Lower bounds from spin-reflection positivity for a ring of 7 sites with bonds to first and second neighbours in the attractive Hubbard model

The seven sites have one orbital each, and the 14 bonds are 1–2–…–7, 1–3, 1–6, 1–7, 2–4, 2–7, 3–5, 4–6 and 5–7. The Hamiltonian is H = −t Σ hᵢⱼ + U Σ nᵢ↑nᵢ↓, where hᵢⱼ = Σσ (c†ᵢσ cⱼσ + h.c.) hops along a bond. Here t = −1 and U = −3, so energies are in units of |t|.

E(N) is the lowest energy of this finite lattice model with N electrons. We certify E(4) and its even neighbours.

Bounds are rounded outwards (lower ones down, upper ones up), unless marked ≈. Differences and percentages come from the printed numbers, and errors marked < are rounded up.

Every multiplet of 4 electrons has a state with two of each spin. Its amplitudes form a 21×21 matrix W, indexed by the up and down occupations a and b. H acts as L(W) = TW + WT + D∘W, where T is the one-body operator for two spinless fermions, ∘ multiplies entries and D(a, b) = −3a·b. So D is minus a Gram matrix.

Replacing a Hermitian W by |W| can't raise that term and changes no other, so some lowest state has W₀ ⪰ 0 (Lieb). If W ≻ 0 and L(W) ⪰ eW, then E(4) tr(W₀W) = tr(W₀L(W)) ≥ e tr(W₀W). This matrix form of Barta's bound needs only 21×21 factorizations for 441 amplitudes. The one-electron levels are −2.247 (twice), −0.555 (twice), 0.802 (twice) and 4. W = 1 has L(W) = 2T − 6, so the lowest two give e ≈ 2×(−4.494) − 6 = −14.988. The best determinant found gives −10.70220 and a converged Lanczos vector −11.42296. Errors below are measured from the latter, as shares of the correlation energy between the two, 0.72076.

The matrix exp(−βT) is a number-projected BCS state, and multiplying its entries by exp(−gD), a Gutzwiller factor, keeps it positive. With tr W² = 1 and δ = 10⁻⁷ added to the diagonal, the largest e and the Rayleigh quotient bracket E(4) (a dash is below −100):

β | g = 0 | g = 0.05 | g = 0.1 | g = 0.2 | g = 0.3
0.3 | [−12.6, −10.2] | [−12.8, −9.9] | [−13.0, −9.6] | [−13.4, −9.0] | [−13.7, −8.3]
0.5 | [−29, −10.90] | [−12.06, −10.80] | [−12.27, −10.60] | [−12.7, −9.9] | [−13.1, −9.2]
0.7 | [−95, −11.13] | [−15.5, −11.16] | [−11.86, −11.07] | [−12.27, −10.58] | [−12.7, −9.8]
1.5 | [–, −10.94] | [−30, −11.20] | [−17.2, −11.349] | [−11.92, −11.29] | [−12.01, −10.82]
3 | [–, −10.72] | [−41, −11.01] | [−23, −11.21] | [−18.9, −11.28] | [−16.9, −10.95]
10 | [–, −10.70] | [−61, −10.99] | [−37, −11.19] | [−24, −11.28] | [−19.1, −10.95]

The best lower bound here, at β = 0.7 and g = 0.1, errs by 61%, and the best upper bound, at β = 1.5 and g = 0.1, by 10%. The latter state's own lower bound is worse than that of W = 1. Lanczos vectors grown from W = 1 needn't be positive, so δ is tuned for their lower bounds.

steps | least eigenvalue of W | δ | E(4) ≥ | error | E(4) ≤ | error
4 | −0.001 | 0.1 | −12.09 | 93% | −11.020 | 56%
8 | 0.008 | 0.003 | −11.484 | 8.5% | −11.42250 | 0.064%
12 | 0.008 | 3×10⁻⁴ | −11.4253 | 0.32% | −11.42296 | <0.002%

After 20 Lanczos steps, W's eigenvalues begin 0.914, 0.205, 0.205, 0.165 and 0.165. With δ = 10⁻⁷ it proves −11.42298 ≤ E(4) ≤ −11.42296, in <0.01 s. Other sectors go the same way.

N | size of W | free electrons | E(N) ≥ | E(N) ≤ | E(N) − E(N − 2)
2 | 7 | −4.494 | −5.7752 | −5.7751 | –
4 | 21 | −8.988 | −11.4230 | −11.4229 | [−5.6479, −5.6477]
6 | 35 | −10.098 | −15.3799 | −15.3798 | [−3.9570, −3.9568]
8 | 35 | −11.208 | −19.0484 | −19.0483 | [−3.6686, −3.6684]

So at N = 4 the next pair costs 1.6907 to 1.6911 more than the last, against 3.384 for free electrons.